Moment hierarchy for the spin-2 Heisenberg model on the simplex-decorated CdSO₄ net, J = (1, −0.3, 0.5, 0.5, 0.3)

Spins 2 sit on the infinite CdSO₄ net with every site replaced by a fully connected group of sites, one for each of its bonds. Its 3D cell has eight sites (A1 to A4, B1 to B4), and A2(1,0,0) is A2 shifted by (1,0,0) cells. Each cell's 16 bonds form five symmetry classes:
class 1, J₁ = 1: A1–B1, A1–B2, A2–B1, A2–B2, A3–B3, A3–B4, A4–B3, A4–B4 (making squares)
class 2, J₂ = −0.3: A1–A2, A3–A4 (making dimers)
class 3, J₃ = 0.5: B1–B2, B3–B4 (making dimers)
class 4, J₄ = 0.5: A1–A2(1,0,0), A3–A4(0,−1,0) (making dimers)
class 5, J₅ = 0.3: B1–B3, B2–B4(0,0,1) (making dimers)
H = Σ J Sᵢ·Sⱼ counts each bond once, with ħ = 1. Bound the ground-state energy per site, e.

Bounds and proved ranges are rounded outwards (lower ends down, upper ends up), and a tiny safety margin can shift even round values. Gaps and percentages come from the printed numbers.

Let c₁, c₂, c₃, c₄, c₅ be the means of ⟨S·S⟩ over each class. Then e = c₁ − 0.075 c₂ + 0.125 c₃ + 0.125 c₄ + 0.075 c₅. Adding angular momenta shows −c₂ ≥ −4 on a bond, 2c₁ ≥ −10 on a two-arm star (A1, B1, B2), 2c₁ + c₄ ≥ −14 on a three-arm star (A1, B1, B2, A2(1,0,0)), 2c₁ + c₅ ≥ −14 on a three-arm star (B1, A1, A2, B3) and 4c₁ + c₂ + c₃ ≥ −12 on a tetrahedron (A1, A2, B1, B2). Multiplying by 0.2, 0.05, 0.125, 0.075 and 0.125 and summing gives e ≥ −5.6000.

Any state bounds e from above. These repeat a unit along the given cell vectors, perhaps with commuting or disjoint gates on top, so that interval arithmetic can evaluate them on the infinite lattice.
optimized unit | repeated by | e ≤
16 unentangled spins | (1,1,0) (1,−1,0) (0,0,1) | −4.6 + 10⁻⁶
16 spins with 32 commuting gates exp(−iθSᶻSᶻ), one a bond, in local axes | (1,1,0) (1,−1,0) (0,0,1) | −5.0749
four 4-site clusters | (1,1,0) (1,−1,0) (0,0,1) | −5.1797
four 4-site clusters joined by eight 2-site gates | (1,1,0) (1,−1,0) (0,0,1) | −5.2333

The matrix ⟨P†Q⟩ over any list of operators is positive semidefinite in every state. A ground state averaged over symmetries keeps its energy, so entries can be equated under translations and 16 point operations, and many vanish or coincide by spin symmetries and time reversal. Optimizing over the remaining entries, or moments, is a semidefinite program, whose dual certificate is verified in interval arithmetic. Lists are centred on A1 and B1, with 1 included, and reach is the sum of an operator's sites' distances from the centre, in bonds. For example, with A1, B1, A2 as sites 0 to 2, the matrix's real part, summed over components, includes
P \ Q | S₀ | S₁ | S₂ | iS₀×S₁ | iS₀×S₂
S₀ | 6 | c₁ | c₂ | −c₁ | −c₂
S₁ | c₁ | 6 | c₁ | c₁ | 0
S₂ | c₂ | c₁ | 6 | 0 | c₂
iS₀×S₁ | −c₁ | c₁ | 0 | 36 − c₁ − ⟨(S₀·S₁)²⟩ | 6c₁ − Re⟨(S₀·S₁)(S₀·S₂)⟩
iS₀×S₂ | −c₂ | 0 | c₂ | 6c₁ − Re⟨(S₀·S₁)(S₀·S₂)⟩ | 36 − c₂ − ⟨(S₀·S₂)²⟩

rung | operators added (how many at each centre) | moments | e ≥ | relative gap to −5.2333 | uncertified c₁, c₂, c₃, c₄, c₅ | seconds
1 | Sᵢ to reach 1 (5+5) | 9 | −6.9001 | 32% | −6.00, 6.00, 6.00, −6.00, −6.00 | <0.1
2 | Sᵢ to reach 4 (41+41) | 152 | −6.9001 | 32% | −6.00, 6.00, 6.00, −6.00, −6.00 | <0.1
3 | Sᵢ·Sⱼ on bonds to reach 5 (28+28) | 280 | −6.9001 | 32% | −6.00, 6.00, 6.00, −6.00, −6.00 | <0.1
4 | Sᵢ×Sⱼ on bonds to reach 6 (37+37) | 555 | −5.3241 | 1.7% | −4.77, 3.96, 3.94, −3.75, −3.68 | 0.3
5 | rank-2 SᵢSⱼ on bonds to reach 5 (28+28) | 555 | −5.3241 | 1.7% | −4.77, 3.96, 3.94, −3.75, −3.68 | 0.3
6 | products of spins two steps apart to reach 3 (45+45) | 1043 | −5.3017 | 1.3% | −4.76, 3.96, 3.93, −3.70, −3.63 | 1
7 | three-spin products to reach 2 (24+24) | 1378 | −5.2933 | 1.1% | −4.76, 3.96, 3.93, −3.68, −3.61 | 2
8 | Sᵢ to reach 6 (129+127); Sᵢ·Sⱼ on bonds to reach 6 (37+37); Sᵢ×Sⱼ on bonds to reach 8 (64+64); rank-2 SᵢSⱼ on bonds to reach 6 (37+37); three-spin products to reach 4 (76+76) | 4270 | −5.2777 | 0.85% | −4.75, 3.95, 3.93, −3.65, −3.55 | 31
Rank 2 is the symmetric traceless part of the tensor product, and pairs two steps apart get all three products. Three-spin products live on connected triples, as Sᵢ(Sⱼ·Sₖ) and Sᵢ·(Sⱼ×Sₖ). The levels of a bond require −c₂ ≥ −4, but rungs 1, 2 and 3 have −6.00, −6.00 and −6.00. Rung 4 has −3.96.

Starting from rung 7's −5.2933, each group of operators is either dropped or extended by one shell, and the extensions' gains were used to choose rung 8:
operators | e ≥ if dropped | next reach (how many) | moments | e ≥ if extended
Sᵢ | −5.3298 | 5 (77+77) | 1837 | −5.2859
Sᵢ·Sⱼ on bonds | −5.2987 | 6 (37+37) | 1436 | −5.2933
Sᵢ×Sⱼ on bonds | −5.3734 | 7 (55+55) | 1831 | −5.2857
rank-2 SᵢSⱼ on bonds | −5.2933 | 6 (37+37) | 1436 | −5.2933
products of spins two steps apart | −5.3040 | 4 (81+81) | 1745 | −5.2921
three-spin products | −5.3017 | 3 (52+52) | 1782 | −5.2903
Dropping Sᵢ×Sⱼ on bonds costs most, 0.0801 or 134% of that rung's gap. Of the extensions that were run, that of Sᵢ×Sⱼ on bonds gains most, 0.0076 or 13% of that rung's gap.

Rung 8 raises the −5.6000 worked out above to −5.2777, with a separate certificate that isn't printed. So −5.2777 ≤ e ≤ −5.2333, which is 0.6333 to 0.6777 below the unentangled state's −4.6. Minimizing and maximizing a mean under rung 7 and e ≤ −5.2333 bounds it too.
symmetry-averaged mean | rung 8, uncertified | best trial state | proved range
c₁ | −4.750 | −4.722 | −4.889 to −4.539
c₂ | 3.953 | 3.946 | ≥ 3.674
c₃ | 3.932 | 3.951 | not run
c₄ | −3.647 | −3.554 | not run
c₅ | −3.550 | −3.531 | −4.465 to −2.219
S·S on A1–B3 (2 steps) | 3.102 | not run | 1.897 to 3.739
S·S on A1–B1(1,0,0) (2 steps) | 3.235 | not run | 2.331 to 3.769
S·S on A1–B3(1,0,0) (3 steps) | −2.920 | not run | −3.830 to −1.361
S·S on A1–A3 (3 steps) | −2.952 | not run | not run
S·S on A1–A3(1,0,0) (4 steps) | 2.834 | not run | not run

At other values of J₄, rung 7 and a state with commuting gates, its repeating unit and angles chosen afresh for each row, give these bounds, beside some of the rung's uncertified means:
J₄ | e ≥ | e ≤ | relative gap | c₄ | S·S on A1–B3
−0.1 | −4.9693 | −4.6939 | 5.9% | 2.34 | 2.78
0.1 | −4.9711 | −4.6948 | 5.9% | −2.48 | 2.77
0.3 | −5.1184 | −4.8810 | 4.9% | −3.28 | 3.02
0.7 | −5.4842 | −5.2754 | 4.0% | −3.94 | 3.24
0.9 | −5.6861 | −5.4817 | 3.7% | −4.13 | 3.30
1.3 | −6.1135 | −5.9083 | 3.5% | −4.40 | 3.36